A two-dimensional donor with Rashba coupling, in a Zeeman field

In effective atomic units, H = ½p² + 1.5(σ_xp_y − σ_yp_x) − 0.25σ_z − 1/r, with Pauli matrices σ. Enclose E, the lowest level with J_z = L_z + σ_z/2 = 3/2, in the 2D continuum.

Bounds, including intermediate ones, are rounded outwards (lower ones down, upper ones up), and each ε up to which W ≥ 0 is proved is rounded down. Gaps and percentages come from the printed numbers.

Without the attraction, H₀ has the lowest band ½p² − √((1.5p_y)² + (1.5p_x)² + 0.25²). At its minimum the spin makes an angle with the field whose cosine is 1/9, and the energy is E₀ = −1.5²/2 − 0.25²/4.5 = −41/36.

Absorbing the coupling into a matrix gauge field costs at most (2.25 + 2.25)/2, so the diamagnetic inequality gives E ≥ −2 − 2.25 − 0.25 = −4.5. Giving 0.15p² to the attraction puts its lowest level in this sector, n = 3/2, at −(2/9)/0.3. Then the band of H₀ − 0.15p² starts at −1.5²/1.4 − 0.7·0.25²/4.5 ≥ −1.6169. Together, E ≥ −2.3577. From above, the trial function r e^(−λr) with n, m, spin = 3/2, 1, ↑ has ⟨H⟩ = 0.5λ² − (2/3)λ − 0.25, and λ = 0.67 gives E ≤ −0.4722.

To prove E ≥ ε, show that H − ε has no negative eigenvalue. For a share t of the kinetic energy, write H − ε = [t(p² + λ²)/2 − 1/r] + W. The bracket is diagonal in the Sturmians, which are Coulomb functions with the common exponent λ and ⟨1/r⟩ = 1. Its entries are tλn − 1, with n = radial nodes + |m| + ½, so only the first few are negative. If W ≥ 0, then W ≥ WP(PWP)⁻¹PW for any projector P (Aronszajn), and with P on a few Sturmians that leaves a finite matrix. For one function φ, with w = ⟨s, Wφ⟩ on each Sturmian s, the determinant changes sign, so that one negative eigenvalue is lifted, if ⟨φ, Wφ⟩ + Σw²/(tλn − 1) < 0. Sturmians left out of a table have w = 0.

Take t = 0.27, λ = 2 and ε = −2.1. Then the band of H₀ − 0.135p² starts at −1.5²/1.46 − 0.73·0.25²/4.5 ≥ −1.55124. That is at least ε + tλ²/2 = −1.56, so W ≥ 0. For the single Sturmian φ with n, m, spin = 3/2, 1, ↑,
  Wφ = [2.19/r + 0.1 + 1.5(σ_xp_y − σ_yp_x) − 0.25σ_z]φ.
The table has each operator's element between s and φ at λ = 1. By scaling, w is their sum with the weights 0.1/2 = 0.05, 1.5 and −0.25/2 = −0.125, plus 2.19 for s = φ.
s (n, m, spin) | overlap | σ_xp_y − σ_yp_x | σ_z | w | tλn − 1 | w²/(tλn − 1)
3/2, 1, ↑ | 3/2 | 0 | 3/2 | 2.078 | −0.19 | −22.73
5/2, 1, ↑ | −√3/2 | 0 | −√3/2 | 0.06495 | 0.35 | 0.012
5/2, 2, ↓ | 0 | √3 | 0 | 2.598 | 0.35 | 19.28
The last column and ⟨φ, Wφ⟩ = 2.078 add up to −1.4 < 0. That lifts the bracket's only negative entry, so E ≥ −2.1.

A mixture φ = Σ c·s does better, at t = 0.18, λ = 2.5 and ε = −1.961. Then the band of H₀ − 0.09p² starts at −1.5²/1.64 − 0.82·0.25²/4.5 ≥ −1.38335. That covers ε + tλ²/2 = −1.3985. With ⟨X⟩ for ⟨s, Xφ⟩ at λ = 2.5,
  w = ⟨s, Wφ⟩ = 2.05·n·c − 1.164⟨1⟩ + 1.5⟨σ_xp_y − σ_yp_x⟩ − 0.25⟨σ_z⟩.
s (n, m, spin) | c | ⟨1⟩ | ⟨σ_xp_y − σ_yp_x⟩ | ⟨σ_z⟩ | w | tλn − 1 | w²/(tλn − 1)
3/2, 1, ↑ | 20 | 13.732 | −20.785 | 13.732 | 10.905 | −0.325 | −365.90
5/2, 1, ↑ | −5 | −11.36252 | 6.708204 | −11.36252 | 0.50391 | 0.125 | 2.0314
5/2, 2, ↓ | −12 | −13.3416 | 35.3481 | 13.3416 | 3.7164 | 0.125 | 110.49
7/2, 1, ↑ | −1 | 1.4284 | 8.4853 | 1.4284 | 3.5332 | 0.575 | 21.710
7/2, 2, ↓ | 3 | 9.56656 | −11.1803 | −9.56656 | −3.9893 | 0.575 | 27.677
9/2, 1, ↑ | 0 | 0.77460 | −3.6742 | 0.77460 | −6.6066 | 1.025 | 42.583
9/2, 2, ↓ | 0 | −2.0785 | −2.7386 | 2.0785 | −2.2082 | 1.025 | 4.7572
Here Σ cw = 155.5 and the last column sums to −156.7. Their total is negative, so E ≥ −1.961.

Now P takes all Sturmians with n ≤ N. The upper bound is Rayleigh–Ritz's in the same shells, with its own λ, and both are checked in interval arithmetic.
N | functions | λ | t | lower | upper | gap/binding | seconds, given λ
3/2 | 1 | 2.1 | 0.255 | −2.09 | −0.4 | 2.2 | 0.01
5/2 | 3 | 2 | 0.243 | −1.985 | −1.80 | 0.24 | 0.01
7/2 | 5 | 2 | 0.233 | −1.945 | −1.880 | 0.083 | 0.01
11/2 | 9 | 2 | 0.228 | −1.9249 | −1.9194 | 0.0070 | 0.01
15/2 | 13 | 2 | 0.227 | −1.92322 | −1.92282 | 5.1e-4 | 0.01
21/2 | 19 | 2 | 0.227 | −1.9230858 | −1.9230802 | 7.1e-6 | 0.01
29/2 | 27 | 2 | 0.22 | −1.923083755 | −1.923083731 | 3.1e-8 | 0.01
The binding energy obeys 0.784194842 ≤ E₀ − E ≤ 0.784194867, and relative gaps use its lower end. The earlier lower bounds fall short of the best upper one by 329% (diamagnetic inequality), 55% (shared kinetic energy), 23% (one-function projection) and 4.8% (mixture).

Perturbation theory from −2/9 adds −0.25 at first order, and −4.5 (|m| = 2) at second order. Its total, −4.97, is below the best lower bound by 389% of the binding energy.

At N = 15/2 and λ = 2, a small t leaves more Sturmians with tλn < 1, and a large t makes W ≥ 0 fail sooner:
t | 1/(tλ) | W ≥ 0 is proved up to ε = | lower
0.02 | 25.0 | −1.2016 | none found
0.06 | 8.33 | −1.3299 | none found
0.1 | 5.00 | −1.4625 | −1.9253
0.227 | 2.20 | −1.9202 | −1.92322
0.45 | 1.11 | −2.9531 | −2.96

The best Ritz function's moments (uncertified), with the first trial's in brackets, are ⟨1/r⟩ ≈ 1.02 (0.447), ⟨r⟩ ≈ 1.22 (2.99), ⟨σ_xp_y − σ_yp_x⟩ ≈ −1.83 (0) and ⟨σ_z⟩ ≈ 0.175 (1.00). The weights of abs(m) = 1 and 2 are 0.5874 and 0.4126.

Varying the Zeeman field:
Zeeman field | E₀ | binding at least | at most
0 | −1.125 | 0.76621 | 0.76623
0.125 | −325/288 | 0.77570 | 0.77571
0.25 | −41/36 | 0.78419 | 0.78420
0.5 | −85/72 | 0.79788 | 0.79789
1 | −97/72 | 0.80896 | 0.80897

The sector's lowest level of H + gσ_z is concave in g, and its slope is the mean ⟨σ_z⟩. So the chords between lower bounds at ±g and E ≤ −1.923083731 enclose that mean.
g | lower at g | lower at −g | mean ≥ | ≤
0.07 | −1.911766541 | −1.936244206 | 0.161 | 0.189
0.007 | −1.921868853 | −1.924317090 | 0.1735 | 0.1762
0.0008 | −1.922943975 | −1.923223775 | 0.17469 | 0.17506